Density-matrix conditions for a C₁₂H₁₀ dianion with one square and one hexagon in the Hubbard model

The neutral parent is C₁₂H₁₀, with the SMILES [CH2]C1=CC([CH2])=C1c1ccccc1. Its 12 carbons, numbered in that order, have one π orbital each, and the 13 bonds are 1–2–3–4–5, 6–7–…–12, 2–6, 4–6 and 7–12. The Hamiltonian is H = −t Σ hᵢⱼ + U Σ nᵢ↑nᵢ↓, where hᵢⱼ = Σσ (c†ᵢσ cⱼσ + h.c.) hops along a bond. Here t = 1 and U = 4, so energies are in units of t.

We bound E₀, the lowest energy of this finite lattice model with 14 π electrons and any spin, by minimizing ⟨H⟩ under conditions that every two-electron density matrix obeys. The dual solutions are verified in interval arithmetic.

Bounds are rounded outwards (lower ones down, upper ones up). Gaps, gains and their percentages come from the printed numbers.

The Hückel levels are ±2.430, ±1.951, ±1.136, ±1 (twice) and 0 (twice), so 14 free electrons close a shell below a gap of 1.000. The best determinant found, which breaks spin symmetry with |n↑ − n↓| up to 0.82, gives E₀ ≤ 0.497 and a Lanczos vector of spin 0 over 627,264 determinants gives E₀ ≤ −1.225, a correlation energy of 1.722.

Averaged over spin rotations and the four permutations of the atoms that preserve H, the one- and two-electron density matrices have 1974 distinct entries, which fix ⟨H⟩ and are tied by ⟨Σnᵢ⟩ = 14 and ⟨c†c(Σnᵢ − 14)⟩ = 0. Condition D asks for ⟨A†A⟩ ≥ 0 for every combination A of products cc, which gives blocks of 78 singlet and 66 triplet pairs. Alone, it lets all 91 electron pairs take the ground state of two electrons with the one-body terms divided by 13. That energy is at least −0.3414 for a singlet and −0.3370 for a triplet, so E₀ ≥ 91×(−0.3414) = −31.0674. This puts 11.20 electrons in one orbital.

Q does the same for c†c†, and G for c†c less a constant, with 144 charge and 144 spin operators. T1 and T2 ask for ⟨A†A + AA†⟩ ≥ 0 with A made of ccc or of c†cc, in which three-electron terms cancel. Here their terms lie on at most two atoms or on one of the 18 connected triples. Symmetry splits the blocks further.

conditions | largest block | seconds | E₀ ≥ | gap/correlation energy
DQ | 42 | 4.0 | −4.326 | 180%
DG | 72 | 11 | −2.840 | 94%
DQG | 72 | 12 | −1.898 | 39%
DQG + T1 | 82 | 15 | −1.737 | 30%
DQG + T2 terms within a bond | 72 | 13 | −1.888 | 39%
DQG + T2 terms on any two atoms | 200 | 18 | −1.706 | 28%
DQG + T1 + T2 | 254 | 32 | −1.522 | 17%

The optima found violate the missing conditions by these lowest eigenvalues, for A with a unit vector of coefficients over distinct products of spin orbitals.

optimum | Q (singlet, triplet) | G (charge, spin) | T1 (spin ½, 3/2) | T2 (spin ½, 3/2)
D | −5.8, −5.8 | −30, −67 | −4.5, −3.3 | −31, −30
DQ | imposed | −0.46, −0.56 | −0.10, −0.040 | −0.55, −0.51
DG | −0.17, −0.069 | imposed | −0.11, −0.016 | −0.13, −0.051
DQG | imposed | imposed | −0.026, −0.0033 | −0.045, −0.021
DQG + T1 | imposed | imposed | imposed | −0.032, −0.019

A most violated T2 operator at the DQG optimum has 3%, 76% and 21% of its weight on one, two and three atoms. Of the 0.376 that T1 and T2 gain together, T1 alone brings 43% and T2 within bonds 3%. Taking one block out of DQG lowers its unrounded bound by 0.704 for Q's singlets, 0.442 for G's spin block, 0.167 for D's singlets, 0.098 for G's charge block and 0.052 for Q's triplets, and by under 0.001 for D's triplets. Some of the uncertified optimal moments compare with the symmetry-averaged trial state's as follows.

moment | DQ | DQG | all five | trial state
⟨n₁⟩ | 1.212 | 1.162 | 1.181 | 1.203
⟨n₂⟩ | 1.165 | 1.175 | 1.177 | 1.190
⟨n₃⟩ | 1.271 | 1.239 | 1.250 | 1.310
⟨n₆⟩ | 1.215 | 1.219 | 1.224 | 1.234
⟨n₇⟩ | 1.124 | 1.147 | 1.147 | 1.142
⟨n₁↑n₁↓⟩ | 0.218 | 0.187 | 0.212 | 0.235
⟨n₂↑n₂↓⟩ | 0.185 | 0.238 | 0.255 | 0.272
⟨n₃↑n₃↓⟩ | 0.275 | 0.264 | 0.283 | 0.349
⟨n₆↑n₆↓⟩ | 0.225 | 0.258 | 0.275 | 0.295
⟨n₇↑n₇↓⟩ | 0.152 | 0.218 | 0.233 | 0.238
⟨h₁₂⟩ | 1.294 | 1.114 | 1.150 | 1.179
⟨h₂₃⟩ | 0.921 | 0.863 | 0.860 | 0.902
⟨h₂₆⟩ | 0.643 | 0.700 | 0.705 | 0.641
⟨h₆₇⟩ | 1.147 | 0.983 | 1.033 | 1.114
⟨h₇₈⟩ | 0.857 | 0.874 | 0.877 | 0.821
⟨S₁·S₂⟩ | −0.740 | −0.322 | −0.318 | −0.313
⟨S₂·S₃⟩ | −0.319 | −0.146 | −0.139 | −0.127
⟨S₂·S₆⟩ | −0.157 | −0.088 | −0.090 | −0.067
⟨S₆·S₇⟩ | −0.576 | −0.202 | −0.219 | −0.244
natural occupation 6 | 1.882 | 1.695 | 1.729 | 1.806
natural occupation 7 | 1.881 | 1.588 | 1.630 | 1.748
natural occupation 8 | 0.279 | 0.523 | 0.429 | 0.293
natural occupation 9 | 0.118 | 0.328 | 0.321 | 0.236

As U varies, the first three rungs give these lower bounds.

U | best determinant | trial spin | E₀ ≤ | DQ | DG | DQG | last gap/correlation energy
−4 | −33.902 | 0 | −35.079 | −189.169 | −35.723 | −35.497 | 36%
1 | −10.862 | 0 | −11.045 | −11.660 | −11.135 | −11.084 | 21%
2 | −6.720 | 0 | −7.444 | −8.985 | −7.868 | −7.612 | 23%
4 | 0.497 | 0 | −1.225 | −4.326 | −2.840 | −1.898 | 39%
8 | 10.779 | 0 | 8.891 | 4.167 | 4.505 | 7.389 | 80%
16 | 27.567 | 0 | 26.269 | 20.479 | 15.911 | 24.125 | 165%